Barta's bound for the XXZ model on a 15-site fragment of the simple cubic lattice

For 15 spins 1/2, H = Σ (SᵢˣSⱼˣ + SᵢʸSⱼʸ + 0.5 SᵢᶻSⱼᶻ) over 22 bonds: 1–2, 1–4, 2–3, 2–6, 3–8, 4–6, 4–10, 5–6, 5–12, 6–7, 6–8, 6–13, 7–14, 8–15, 9–10, 9–12, 10–11, 10–13, 11–14, 12–13, 13–14, 13–15. Bound the lowest energy E with total Sᶻ = 1/2, and the step from E to the lowest energy with Sᶻ = 3/2.

Bounds are rounded outwards (lower ones down, upper ones up) unless marked “about”, and the stars' minima are rounded down. Errors and the step's range come from the printed bounds.

Rotating the sublattice {1,3,6,10,12,14,15} by π about z (Marshall) makes every exchange element −1/2, so E ≥ min Hψ/ψ for any ψ > 0 on the 6435 configurations with 7 spins down. If a counts antiparallel bonds, ψ = 1 has Hψ/ψ = 2.75 − 0.75a. As a is at most 22 and averages 22×2×7×8/(15×14) = 176/15, −13.75 ≤ E ≤ −6.050.

Take ψ = tᵃ with t = 1.16. Exchanging an antiparallel bond's spins adds −½t^(the change in a) to the diagonal energy. The worst configuration at each a:
a | configurations | down spins of the worst | Hψ/ψ
22 | 1 | {1,3,6,10,12,14,15} | −2.75 − ½(9t⁻³ + 2t⁻⁴ + 2t⁻⁵ + 4t⁻⁶ + 4t⁻⁷ + t⁻⁹) ≥ −8.322
20 | 4 | {2,4,5,8,9,11,13} | −2.25 − ½(t⁻¹ + 7t⁻³ + 4t⁻⁴ + 5t⁻⁵ + t⁻⁶ + 2t⁻⁷) ≥ −7.778
19 | 14 | {2,4,7,8,11,12,13} | −2 − ½(2t + t⁻² + 10t⁻³ + 2t⁻⁴ + 4t⁻⁵) ≥ −8.240
18 | 20 | {2,4,6,10,12,14,15} | −1.75 − ½(2t + 3t⁻¹ + 4t⁻² + 4t⁻³ + 3t⁻⁵ + 2t⁻⁶) ≥ −8.096
17 | 72 | {2,4,6,8,10,12,14} | −1.5 − ½(2t + 2 + 4t⁻¹ + 2t⁻² + 5t⁻³ + 2t⁻⁴) ≥ −8.282
16 | 182 | {2,4,6,8,9,11,13} | −1.25 − ½(2t⁴ + 7t⁻¹ + 2t⁻² + 2t⁻³ + 2t⁻⁴ + t⁻⁵) ≥ −8.253
15 | 328 | {2,4,6,8,11,12,13} | −1 − ½(t⁴ + t² + t + 1 + 10t⁻¹ + t⁻²) ≥ −8.341
14 | 631 | {1,3,8,10,12,13,14} | −0.75 − ½(t⁵ + t³ + 4t + 6t⁻¹ + 2t⁻²) ≥ −8.230
13 | 980 | {2,6…10,13} | −0.5 − ½(t⁴ + t³ + t² + 4t + 2 + 4t⁻¹) ≥ −7.903
12 | 1168 | {1,3,4,12,13,14,15} | −0.25 − ½(t⁵ + 2t³ + 7t + 2t⁻¹) ≥ −7.784
11 | 1178 | {2,4,6…10} | −½(t⁵ + t⁴ + 3t³ + t² + 2t + 3t⁻¹) ≥ −7.423
10 | 944 | {4…10} | 0.25 − ½(2t⁵ + 3t³ + t² + 4t) ≥ −7.185
9 | 566 | {4,5,6,8,10,13,15} | 0.5 − ½(t⁵ + 2t⁴ + 2t³ + 3t² + t) ≥ −6.521
8 | 233 | {2,5,6,7,12,13,14} | 0.75 − ½(3t⁵ + 3t³ + 2t) ≥ −5.902
7 | 96 | {1,4,9,10,12,13,15} | 1 − ½(2t⁵ + 2t⁴ + 3t³) ≥ −5.253
6 | 12 | {1,2,3,4,9,10,11} | 1.25 − ½(t⁷ + 2t⁵ + 3t³) ≥ −4.605
5 | 6 | {9…15} | 1.5 − ½(t⁹ + t⁵ + 3t³) ≥ −3.793
So E ≥ −8.341. Raising t worsens the row a = 15, and lowering it a = 22. Numerically, those values of a hold 15% and 1.3% of the true state's weight.

For comparison, a star of d bonds with Sᶻ = m has its lowest level at −Δ/4 − ½√((d+1)²/4 + (Δ² − 1)m²) if |m| ≤ (d − 1)/2, where Δ = 0.5 is the zz coupling. Its polarized states, at Δd/4, lie higher. H is the sum of the stars of 2, 3, 4 and 6 bonds around {1,3,6,10,12,14,15}, with the minima −0.125 − ½√(1.5² − 0.75×0.5²), −0.125 − 4/4, −0.125 − ½√(2.5² − 0.75×0.5²) and −0.125 − ½√(3.5² − 0.75×0.5²), so E ≥ −3×0.844 − 2×1.125 − 1.357 − 1.862 = −8.001.

The eigenvector certifies −7.09600 ≤ E ≤ −7.09599. Barta's and Rayleigh's bounds, each optimized, with parameters counted after symmetry and errors relative to that upper end:
  tᵃ (1 parameter): −8.340 (18%) and −6.870 (3.2%)
  a factor per bond and site (28 parameters, 0.2 s): −7.739 (9.1%) and −7.008 (1.2%)
  + pairs at distance 2 (55 parameters, 1 s): −7.466 (5.2%) and −7.072 (0.34%)
  + all pairs (71 parameters, 2 s): −7.383 (4.0%) and −7.082 (0.20%)
Rayleigh's best t is about 1.242, and at its unrounded value Barta's bound is about −9.4.

With 6 spins down, such functions give [−7.093, −6.748]. So by them alone the step lies between −7.093 + 7.082 = −0.011 and −6.748 + 7.383 = 0.635, which doesn't even show its sign. That sector's eigenvector certifies [−6.76626, −6.76625], and the two eigenvectors narrow the difference to [0.32973, 0.32975].